A sum of squares for a cluster–Ising model on a star with five arms

Each site has a spin ½ with Pauli matrices X, Y, Z, and a string is a product of these. Enclose the lowest eigenvalue E₀ of
  (a) H = −X₁Z₂Z₃Z₄Z₅Z₆ − Z₁X₂ − Z₁X₃ − Z₁X₄ − Z₁X₅ − Z₁X₆ + Z₁Z₂ + Z₁Z₃ + Z₁Z₄ + Z₁Z₅ + Z₁Z₆
  (b) H = −X₁Z₂Z₃Z₄Z₅Z₆ − Z₁X₂ − Z₁X₃ − Z₁X₄ − Z₁X₅ − Z₁X₆ + Y₁Y₂ + Y₁Y₃ + Y₁Y₄ + Y₁Y₅ + Y₁Y₆

Bounds are rounded outwards (lower ones down, upper ones up). Unless stated otherwise, percentages come from the rounded numbers as printed.

(a) Giving each term its own lowest eigenvalue, E₀ ≥ −11. The aim is to write the energy as a constant plus squares A†A, whose means cannot be negative. H is unchanged by the site permutations (2 3 4 5 6) and (2 3). Average the ground state over the group that these generate, and write ≃ between operators that then have equal means. Then H ≃ −X₁Z₂Z₃Z₄Z₅Z₆ − 5Z₁X₂ + 5Z₁Z₂. In A†A, two strings with real coefficients leave a cross term only if they commute, and a relative factor i reverses that. Take
  A₁ = 5 − 3X₁Z₂Z₃Z₄Z₅Z₆ + 3Z₁Z₂ + 3X₂Z₅
    A₁² = 52 − 30X₁Z₂Z₃Z₄Z₅Z₆ + 30Z₁Z₂ + 30X₂Z₅ ≃ 52 − 30X₁Z₂Z₃Z₄Z₅Z₆ + 30Z₁Z₂ + 30Z₂X₃
  A₂ = 3Z₁X₄ + 5Z₁Z₄ − 5iY₄ + Z₂Z₄
    A₂†A₂ = 60 + 30Z₁Z₄ − 50Z₁X₄ + 10Z₁Z₂ − 10Z₂X₄ ≃ 60 + 40Z₁Z₂ − 50Z₁X₂ − 10Z₂X₃
Let W = A₁² + 3A₂†A₂, and compare it with the energy term by term:
operator | coefficient in W | in 30H
X₁Z₂Z₃Z₄Z₅Z₆ | −30 | −30
Z₁X₂ | 3·(−50) = −150 | −150
Z₁Z₂ | 30 + 3·40 = 150 | 150
Z₂X₃ | 30 + 3·(−10) = 0 | 0
1 | 52 + 3·60 = 232 | 0
So 30H ≃ W − 232. As ⟨W⟩ ≥ 0, E₀ ≥ −116/15 ≥ −7.7334.

For an upper bound, take these blocks side by side (unnormalized, with Z = 1 on ↑):
  2|↑↑⟩ + 5|↑↓⟩ on sites 1 and 4, with ⟨Z₁⟩ = 1, ⟨X₁Z₄⟩ = 0, ⟨Z₁X₄⟩ = 20/29, ⟨Z₁Z₄⟩ = −21/29
  |↑↑⟩ + 2|↑↓⟩ + 2|↓↑⟩ + 5|↓↓⟩ on sites 2 and 5, with ⟨X₂⟩ = ⟨X₅⟩ = 12/17, ⟨Z₂⟩ = ⟨Z₅⟩ = −12/17, ⟨Z₂Z₅⟩ = 9/17
  |↑↑⟩ + 2|↑↓⟩ + 2|↓↑⟩ + 5|↓↓⟩ on sites 3 and 6, with ⟨X₃⟩ = ⟨X₆⟩ = 12/17, ⟨Z₃⟩ = ⟨Z₆⟩ = −12/17, ⟨Z₃Z₆⟩ = 9/17
A term's mean is the product of its parts' means in the blocks. This gives ⟨H⟩ = −12/17 − 12/17 − 20/29 − 12/17 − 12/17 − 12/17 − 12/17 − 21/29 − 12/17 − 12/17 = −3481/493 ≤ −7.0608.

Hence −7.7334 ≤ E₀ ≤ −7.0608, a gap of 9.5% of the trial energy's depth below the spectrum's mean (at 0). Numerically (uncertified) E₀ ≈ −7.4034, so the upper bound has 51% of the slack. Of the unrounded lower bound's slack in the ground state, in shares rounded to add up, the squares in turn hold 69%, 31%.

(b) Term by term, E₀ ≥ −11. Average as before. Then H ≃ −X₁Z₂Z₃Z₄Z₅Z₆ − 5Z₁X₂ + 5Y₁Y₂. Take
  A₁ = Z₂ + Z₃ + Z₄ + 3Z₅ + Z₆ − 2iY₁X₅ − 2iZ₁Y₅
    A₁†A₁ = 21 + 2Z₂Z₃ + 2Z₂Z₄ + 6Z₂Z₅ + 2Z₂Z₆ + 2Z₃Z₄ + 6Z₃Z₅ + 2Z₃Z₆ + 6Z₄Z₅ + 2Z₄Z₆ + 6Z₅Z₆ + 12Y₁Y₅ − 12Z₁X₅ − 8X₁Z₅ ≃ 21 + 36Z₂Z₃ + 12Y₁Y₂ − 12Z₁X₂ − 8X₁Z₂
  A₂ = 10X₁ − 4Z₂ + 2Z₃ + 3Z₄ + 2Z₅ + 2Z₆ + 7iY₁X₂ + 7iZ₁Y₂
    A₂†A₂ = 235 − 178X₁Z₂ + 40X₁Z₃ + 60X₁Z₄ + 40X₁Z₅ + 40X₁Z₆ − 196Z₁X₂ + 196Y₁Y₂ − 16Z₂Z₃ − 24Z₂Z₄ − 16Z₂Z₅ − 16Z₂Z₆ + 12Z₃Z₄ + 8Z₃Z₅ + 8Z₃Z₆ + 12Z₄Z₅ + 12Z₄Z₆ + 8Z₅Z₆ ≃ 235 + 2X₁Z₂ − 196Z₁X₂ + 196Y₁Y₂ − 12Z₂Z₃
Let W = A₁†A₁ + 3A₂†A₂:
operator | in W | in 120H
X₁Z₂Z₃Z₄Z₅Z₆ | 0 | −120
Z₁X₂ | −12 + 3·(−196) = −600 | −600
Y₁Y₂ | 12 + 3·196 = 600 | 600
Z₂Z₃ | 36 + 3·(−12) = 0 | 0
X₁Z₂ | −8 + 3·2 = −2 | 0
1 | 21 + 3·235 = 726 | 0
So 120H ≃ W − 726 − 120X₁Z₂Z₃Z₄Z₅Z₆ + 2X₁Z₂. As ⟨W⟩ ≥ 0 and no string's mean exceeds 1 in size, E₀ ≥ (−726 − 120 − 2)/120 = −106/15 ≥ −7.0667.

For an upper bound, start from the state with Z₁X₂ = Z₁X₃ = Z₁X₄ = Z₁X₅ = Z₁X₆ = X₁Z₂Z₃Z₄Z₅Z₆ = 1. With c = cos θ and s = sin θ, U = exp(iθG/2) has U†PU = cP + i·sPG if P anticommutes with G. Apply U in turn for
  G = X₁X₃Y₄, c₁ = 24/25, s₁ = −7/25
  G = X₁X₄Y₆, c₂ = 24/25, s₂ = −7/25
  G = X₁Y₃X₆, c₃ = 24/25, s₃ = −7/25
  G = X₁Y₅X₆, c₄ = 40/41, s₄ = −9/41
Only products of the fixed strings have nonzero means in the starting state, so ⟨X₁Z₂Z₃Z₄Z₅Z₆⟩ = 1, ⟨Z₁X₂⟩ = c₁c₂c₃c₄ = 110592/128125, ⟨Z₁X₃⟩ = c₁c₂c₄ = 4608/5125, ⟨Z₁X₄⟩ = c₂c₃c₄ = 4608/5125, ⟨Z₁X₅⟩ = c₁c₂c₃ = 13824/15625, ⟨Z₁X₆⟩ = c₁c₃c₄ = 4608/5125, ⟨Y₁Y₂⟩ = −s₁s₂s₃s₄ = −3087/640625, ⟨Y₁Y₃⟩ = c₁s₃c₄ = −1344/5125, ⟨Y₁Y₄⟩ = s₁c₃c₄ = −1344/5125, ⟨Y₁Y₅⟩ = c₁c₃s₄ = −5184/25625, ⟨Y₁Y₆⟩ = s₂ = −7/25. This gives ⟨H⟩ = −1 − 110592/128125 − 4608/5125 − 4608/5125 − 13824/15625 − 4608/5125 − 3087/640625 − 1344/5125 − 1344/5125 − 5184/25625 − 7/25 ≤ −6.4568.

Hence −7.0667 ≤ E₀ ≤ −6.4568, a gap of 9.4% of the trial energy's depth below the spectrum's mean (at 0). Numerically E₀ ≈ −6.6569, so the lower bound has 67% of the slack. The squares hold 18%, 79%, and the leftover terms 3%.